The monomer–dimer gas on a two-dimensional net with coordination 3, 5 and 6

The infinite net has sites A to E in each cell (r₁,r₂). The bonds are A–A(0,1), A–B, A–D, A–D(0,−1), B–B(0,1), B–E, B–E(0,−1), C–D(−1,0), C–E, C–E(0,−1), D–D(0,1), E–E(0,1) and their translates, where a bare letter means cell 0. Dimers cover bonds, no two sharing a site, with activity z = 1/2. Bound the pressure p = lim (ln Z)/N per site.

Bounds are rounded outwards (lower ones down, upper ones up). Gaps and percentages come from the printed numbers.

By Heilmann–Lieb the matching polynomial's roots are real, with squares x ≤ 4(6 − 1) = 20. So p is the mean of g(x) = ½ ln(1 + (1/2)x), whose derivatives alternate in sign. By Godsil, ⟨xᵏ⟩ counts closed walks of length 2k on the tree of self-avoiding paths.

From A, the paths of 1, 2, … steps number 5, 20, 72, 250, 870, and the closed walks of 2, 4, … steps 5, 5² + 5×4 = 45, 5³ + 2×5×20 + 5×4² + 72 = 477, then 5463 and 65511.
From B, the paths of 1, 2, … steps number 5, 22, 82, 274, 918, and the closed walks of 2, 4, … steps 5, 5² + 3×4 + 2×5 = 47, 5³ + 2×5×22 + 3×4² + 2×5² + 82 = 525, then 6321 and 79247.
From C, the paths of 1, 2, … steps number 3, 14, 54, 186, 662, and the closed walks of 2, 4, … steps 3, 3² + 4 + 2×5 = 23, 3³ + 2×3×14 + 4² + 2×5² + 54 = 231, then 2601 and 31119.
From D, the paths of 1, 2, … steps number 5, 18, 64, 234, 836, and the closed walks of 2, 4, … steps 5, 5² + 4×4 + 2 = 43, 5³ + 2×5×18 + 4×4² + 2² + 64 = 437, then 4829 and 56193.
From E, the paths of 1, 2, … steps number 6, 22, 76, 272, 940, and the closed walks of 2, 4, … steps 6, 6² + 2×4 + 2×2 + 2×5 = 58, 6³ + 2×6×22 + 2×4² + 2×2² + 2×5² + 76 = 646, then 7706 and 95704.
With five rings of 3 bonds per cell, the mean first departs from that on the tree of all non-reversing paths at k = 3: 2346/5 − 6×5/5 = 2316/5.

For k = 0, 1, …, the moments mₖ = ⟨xᵏ⟩ begin 1, 24/5, 216/5, 2316/5, 5384, 327774/5, 4113696/5, 52744926/5. The means of (20 − x)xᵏ begin 76/5, 264/5, 2004/5, 3880, 210626/5, 2441784/5.

A Gauss, Radau or Lobatto rule replaces the spectrum by a few weighted nodes with the same moments up to order K, fixing none, one or both ends of x's range as nodes. The others are the roots of a polynomial that is orthogonal under the weight which vanishes at those ends. The rule integrates a Hermite interpolant of g, whose remainder has one sign, so rules with a node at 0 give lower bounds and the others upper bounds.
K = 1: Lobatto gives (19/25) g(0) + (6/25) g(20), so p ≥ 0.287.
   Gauss gives g(24/5), so p ≤ 0.612.
K = 2: Radau gives (7/15) g(0) + (8/15) g(9), so p ≥ 0.454.
   Radau gives (722/785) g(66/19) + (63/785) g(20) ≈ 0.4630 + 0.0962, so p ≤ 0.560.
K = 3: Lobatto gives 0.4122 g(0) + 0.5605 g(167/22) + (62/2275) g(20) ≈ 0 + 0.439 + 0.033, so p ≥ 0.472.
   Gauss, from the roots of 42x² − 533x + 744, gives 0.6627 g(1.597) + 0.33729 g(11.094) ≈ 0.1945 + 0.3169, so p ≤ 0.512.
K = 4: Radau, from the roots of 6x² − 98x + 303, gives (153/505) g(0) + 0.4594 g((49 − √583)/6) + 0.2376 g((49 + √583)/6) ≈ 0 + 0.2577 + 0.2328, so p ≥ 0.490.
   Radau, from the roots of 5163x² − 59084x + 69099, gives 0.6148 g(1.322) + 0.3762 g(10.12) + 0.008962 g(20) ≈ 0.156 + 0.339 + 0.011, so p ≤ 0.506.
K = 5: Lobatto, from the roots of 138198x² − 2090958x + 5716813, gives 0.27885 g(0) + 0.44598 g(3.5822) + 0.27224 g(11.548) + 0.0029323 g(20) ≈ 0 + 0.2289 + 0.2604 + 0.0035, so p ≥ 0.4928.
   Gauss, from the roots of 85374x³ − 1711878x² + 8339801x − 5623152, gives 0.4899 g(0.8006) + 0.33301 g(6.4043) + 0.17710 g(12.847) ≈ 0.08247 + 0.23903 + 0.17751, so p ≤ 0.4991.

Gaps are relative to the last row's midpoint, p ≈ 0.497, and some odd K are skipped.
K | p ≥ | p ≤ | gap/p
6 | 0.4955 | 0.4982 | 0.54%
7 | 0.4959 | 0.4971 | 0.24%
8 | 0.49639 | 0.49686 | 0.095%
10 | 0.496541 | 0.496631 | 0.018%
12 | 0.496570 | 0.496588 | 0.0036%
These rules and 12 exact moments took 1 s. The Mayer series begins 6/5 − 27/10 + 193/20 − 673/16 ≈ −33.91, with growing terms. Over a range of z, K = 8 gives:
z | p ≥ | p ≤
1/8 | 0.206045 | 0.206047
1/4 | 0.330741 | 0.330779
1/2 | 0.49639 | 0.49686
1 | 0.6998 | 0.7030
2 | 0.933 | 0.947
5 | 1.275 | 1.317

The covered share of the sites is ρ = ⟨zx/(1 + zx)⟩. Its derivatives in x alternate too, and the rules without the top node are Padé approximants. These are the first few.
ρ ≤ 24z/(5 + 24z) ≤ 0.7059
ρ ≥ 24z/(5 + 45z) ≥ 0.4363
ρ ≤ (1008z + 3720z²)/(210 + 2665z + 3720z²) ≤ 0.5800
ρ ≥ (144z + 1056z²)/(30 + 490z + 1515z²) ≥ 0.5139
ρ ≤ (2048976z + 22644288z² + 28115760z³)/(426870 + 8559390z + 41699005z² + 28115760z³) ≤ 0.5471
K = 12 gives 0.53634 ≤ ρ ≤ 0.53651. The Bethe approximation, which ignores rings, gives p ≈ 0.4979, and that lies 0.26% of p above the upper bound.